Two bosons and an impurity in a one-dimensional trap

Two identical bosons A of mass 1 and an atom B of mass 6 move on a continuous line, each in a harmonic trap with ħ = ω = 1. Pairs repel by gδ(x − x′), with g(AA) = 1 and g(AB) = 1. E is the lowest level of even parity of the internal motion, without the centre of mass's ½.

Bounds are rounded outwards (lower ones down, upper ones up). Gaps come from the printed numbers.

In mass-scaled coordinates this is a plane oscillator, where a pair of reduced mass μ makes a δ line of strength γ = g√μ: 1√(1/2) = 0.70711 for AA and 1√(6/7) = 0.92582 for AB. Each ordering fills a wedge of angle φ, with cos²φ = (1/2) × (6/7)/1² = 3/7 (49.107°) for AAB and cos²φ = (6/7) × (6/7)/6² = 1/49 (81.787°) for ABA. Free levels are 1, 3, 3, 5, 5, 5, 7, 7, …, and hard cores on all three pairs give 1 + 180°/81.787° in ABA, so 1 ≤ E ≤ 3.201.

In the free state with (0, 0) quanta along and across AA, √π V = 0.70711 + 2 × 0.92582 ≈ 2.559, so first order estimates 1 + 2.559/√π = 2.444.

Weinstein weakens each line by letting it act on only n Hermite modes. With G their free resolvent, each negative eigenvalue of 1/γ + G(ε) is a level lifted above ε. Take ε = 1.9 and the mode exp(−x²/2), which leaves 1.4 for the motion across. On one line G = Γ(−0.45)/2Γ(0.05) = −0.0922. Between lines √π G = Σⱼ C(2j, j) 4⁻ʲ cos²ʲφ/(2j + 1 − ε):
AA and AB: −1/0.9 + (3/14)/1.1 + (27/392)/3.1 + (135/5488)/5.1 + 0.00922/7.1 + …, so the whole series gives G = −0.5007
AB and the other AB: −1/0.9 + (1/98)/1.1 + (3/19208)/3.1 + 2.66×10⁻⁶/5.1 + 4.74×10⁻⁸/7.1 + …, so G = −0.6216.
On AA and the normalized sum of the AB modes (whose coupling to AA gains √2), 1/γ + G = [[1.4142 − 0.0922, −0.7081], [−0.7081, 1.0801 − 0.0922 − 0.6216]], with eigenvalues −0.010 and 1.70. Of one free level under 1.9, none can stay, so E ≥ 1.9. At 1.95, [[1.369, −0.654], [−0.654, 0.447]] lifts zero of one, too few.

Rayleigh–Ritz with polynomials in each wedge's polar coordinates gives upper bounds. Gaps are relative to the shift from 1, about 0.994.
n | trial functions | lower | upper | gap | time
1 | 6 | 1.904 | 2.001 | 9.8% | 70 ms
2 | 15 | 1.981 | 1.995 | 1.4% | 80 ms
4 | 45 | 1.9916 | 1.9945 | 0.29% | 90 ms
8 | 91 | 1.99362 | 1.99441 | 0.079% | 0.13 s
16 | 191 | 1.99416 | 1.99441 | 0.025% | 0.23 s
32 | 305 | 1.994323 | 1.994403 | 0.0080% | 0.50 s
So 1.994323 ≤ E ≤ 1.994403. Eight modes give 1.742 without AA (whose trial ⟨V⟩ is 0.176) and 1.306 without AB (whose trial ⟨V⟩ is 0.486).

The same methods enclose the other low levels of this symmetry.
level | free | bounds (lower at n = 8) | all cores hard
second | 3 | [3.251115, 3.251138] | 1 + 180°/49.107° ≈ 4.665 in AAB
third | 3 | [3.8459, 3.8476] | 3 + 180°/81.787° ≈ 5.201 in ABA
fourth | 5 | [5.219624, 5.219669] | 3 + 180°/49.107° ≈ 6.665 in AAB
fifth | 5 | [5.668591, 5.668656] | 5 + 180°/81.787° ≈ 7.201 in ABA
sixth | 5 | [5.7542, 5.7567] | 1 + 540°/81.787° ≈ 7.603 in ABA

Scaling all couplings:
g(AA), g(AB) | lower at n = 16 | upper
0.1, 0.1 | 1.1385456 | 1.1385469
0.5, 0.5 | 1.592828 | 1.592902
2, 2 | 2.46679 | 2.46720
10, 10 | 3.06118 | 3.06134